The scattering parameter of the finite-range potential √r (1 − r²)² in two dimensions, |m| = 1, bounded by its Born series

In the continuum in two dimensions, H = −∇² + g v(r) (ħ = 1, mass ½), with v(r) = √r (1 − r²)² for r < 1 and v = 0 beyond. At zero energy and |m| = 1 the radial function R approaches r − a/r. How tightly do N Born terms confine a at g = −25 and g = 80, and what changes with |m| = 2?

Bounds are rounded outwards (lower ones down, upper ones up), as is the limit on the eigenvalues x, but coefficients in formulas go to the nearest. Percentages, except shares of μ, come from the printed numbers.

Expand R/r = Σ(−g)ⁿfₙ from the free solution f₀ = 1. Later orders are bounded and solve −fₙ₊₁″ − 3fₙ₊₁′/r = v fₙ with fₙ₊₁′(1) = −2fₙ₊₁(1). Then a = m₀g − m₁g² + m₂g³ − …, with mₙ = fₙ₊₁(1).

v f₀ = √r − 2r^(5/2) + r^(9/2)
f₁ = 32/585 − 4r^(5/2)/45 + 8r^(9/2)/117 − 4r^(13/2)/221
m₀ = 32/1989 ≈ 0.01608849
v f₁ = 32√r/585 − 64r^(5/2)/585 − 4r³/45 + 32r^(9/2)/585 + 16r⁵/65 − 808r⁷/3315 + 16r⁹/153 − 4r¹¹/221
f₂ = 986368/447972525 − 128r^(5/2)/26325 + 256r^(9/2)/68445 + 4r⁵/1575 − 128r^(13/2)/129285 − 16r⁷/4095 + 808r⁹/328185 − 16r¹¹/21879 + 4r¹³/43095
m₁ = 48896/89594505 ≈ 0.0005457478
m₂ ≈ 0.00001971763, m₃ ≈ 7.197866×10⁻⁷, m₄ ≈ 2.632724×10⁻⁸, m₅ ≈ 9.633349×10⁻¹⁰, m₆ ≈ 3.525202×10⁻¹¹

These are moments of a positive measure μ on the eigenvalues x of the Birman–Schwinger kernel K = √v (−∇²)⁻¹ √v, and a = ∫ g dμ/(1 + gx). Here Tr K = 32/585 ≈ 0.054701 and Tr K² = 9728/6891885 ≈ 0.0014115, which exceeds each x², so 0 < x < 1/26. For g > −26, Jensen's inequality for dμ shows that (32g/1989)/(1 + 1528g/45045) is below a for repulsion and above it for attraction. For x dμ it gives a ≤ 32g/1989 − 0.000545748g²/(1 + 0.0361296g). For (1 − 26x)dμ, whose mean is (m₁ − 26m₂)/(m₀ − 26m₁) ≈ 0.0174243, it gives a ≥ 0.00347194g/(1 + 0.0174243g) + 0.0126165g/(1 + g/26). With m₀m₂ − m₁² ≈ 1.9386×10⁻⁸, m₀m₃ − m₁m₂ ≈ 8.1943×10⁻¹⁰ and m₁m₃ − m₂² ≈ 4.0371×10⁻¹², the two-point Gauss rule sharpens the first formula to (32g/1989 + 0.000134290g²)/(1 + 0.0422686g + 0.000208246g²). Decimals are shown rounded, while these formulas, the Born sums and the bounds use unrounded ones. The tables use such rules for N moments, fixing nodes at the ends of the range as needed (Radau, Lobatto), and gaps are relative to a as found by direct integration.

At g = −25 the sector has no bound state, since 25 < 26:
N | Born sum | lower | upper | gap
1 | −0.4022 | −10.46 | −0.40 | 231%
2 | −0.7433 | −9.28 | −2.64 | 153%
3 | −1.051 | −8.36 | −3.92 | 102%
4 | −1.333 | −7.14 | −4.333 | 64%
5 | −1.590 | −4.72 | −4.3509 | 8.5%
6 | −1.825 | −4.378 | −4.352029 | 0.60%
7 | −2.040 | −4.35261 | −4.35205187 | 0.013%
Direct integration (uncertified) gives −4.35205263, so the four-term sum misses by 69% and the Gauss rule by 0.44%.

At g = 80 the series diverges, its radius being below m₀/m₁ ≈ 29.48:
N | Born sum | lower | upper | gap
1 | 1.287 | 0.315 | 1.288 | 259%
2 | −2.206 | 0.346 | 0.431 | 23%
3 | 7.890 | 0.363 | 0.390 | 7.2%
4 | −21.59 | 0.37564 | 0.3837 | 2.1%
5 | 64.68 | 0.37587 | 0.37650 | 0.17%
6 | −187.9 | 0.3763631 | 0.376455 | 0.024%
7 | 551.4 | 0.3763647 | 0.37636939 | 0.0012%
Direct integration (uncertified) gives 0.37636887, so the upper bound has 91% of the slack at N = 4. The hard sphere's a ≤ 1 beats the upper bound up to N = 1.

With |m| = 2, R approaches r² − a/r², R/r² = Σ(−g)ⁿfₙ, f₀ = 1 and −fₙ₊₁″ − 5fₙ₊₁′/r = v fₙ with fₙ₊₁′(1) = −4fₙ₊₁(1):
v f₀ = √r − 2r^(5/2) + r^(9/2)
f₁ = 16/585 − 4r^(5/2)/65 + 8r^(9/2)/153 − 4r^(13/2)/273
m₀ = 16/4641 ≈ 0.003447533
v f₁ = 16√r/585 − 32r^(5/2)/585 − 4r³/65 + 16r^(9/2)/585 + 1744r⁵/9945 − 968r⁷/5355 + 1136r⁹/13923 − 4r¹¹/273
f₂ = 217472/447972525 − 64r^(5/2)/38025 + 128r^(9/2)/89505 + 4r⁵/2925 − 64r^(13/2)/159705 − 1744r⁷/765765 + 968r⁹/626535 − 1136r¹¹/2297295 + 4r¹³/60333
m₁ = 128/3318315 ≈ 0.00003857379
m₂ ≈ 5.052891×10⁻⁷, m₃ ≈ 6.884203×10⁻⁹
Now Tr K = 16/585 ≈ 0.027350 and Tr K² = 512/2297295 ≈ 0.00022287, so 0 < x < 1/66. For g > −66, 0.00146004g/(1 + 0.00579453g) + 0.00198749g/(1 + g/66) ≤ a ≤ 16g/4641 − (128g²/3318315)/(1 + 0.0130993g). At g = −25 that is −0.12267 ≤ a ≤ −0.12203, around the integrated −0.1222981, a gap of 0.52% instead of 102%. The Gauss rule (16g/4641 + 0.0000189965g²)/(1 + 0.0166990g + 0.0000402764g²) gives a ≤ −0.1222901. Numerically, the largest x is 1/72.15 instead of 1/27.33, and its share of μ 74% instead of 91%.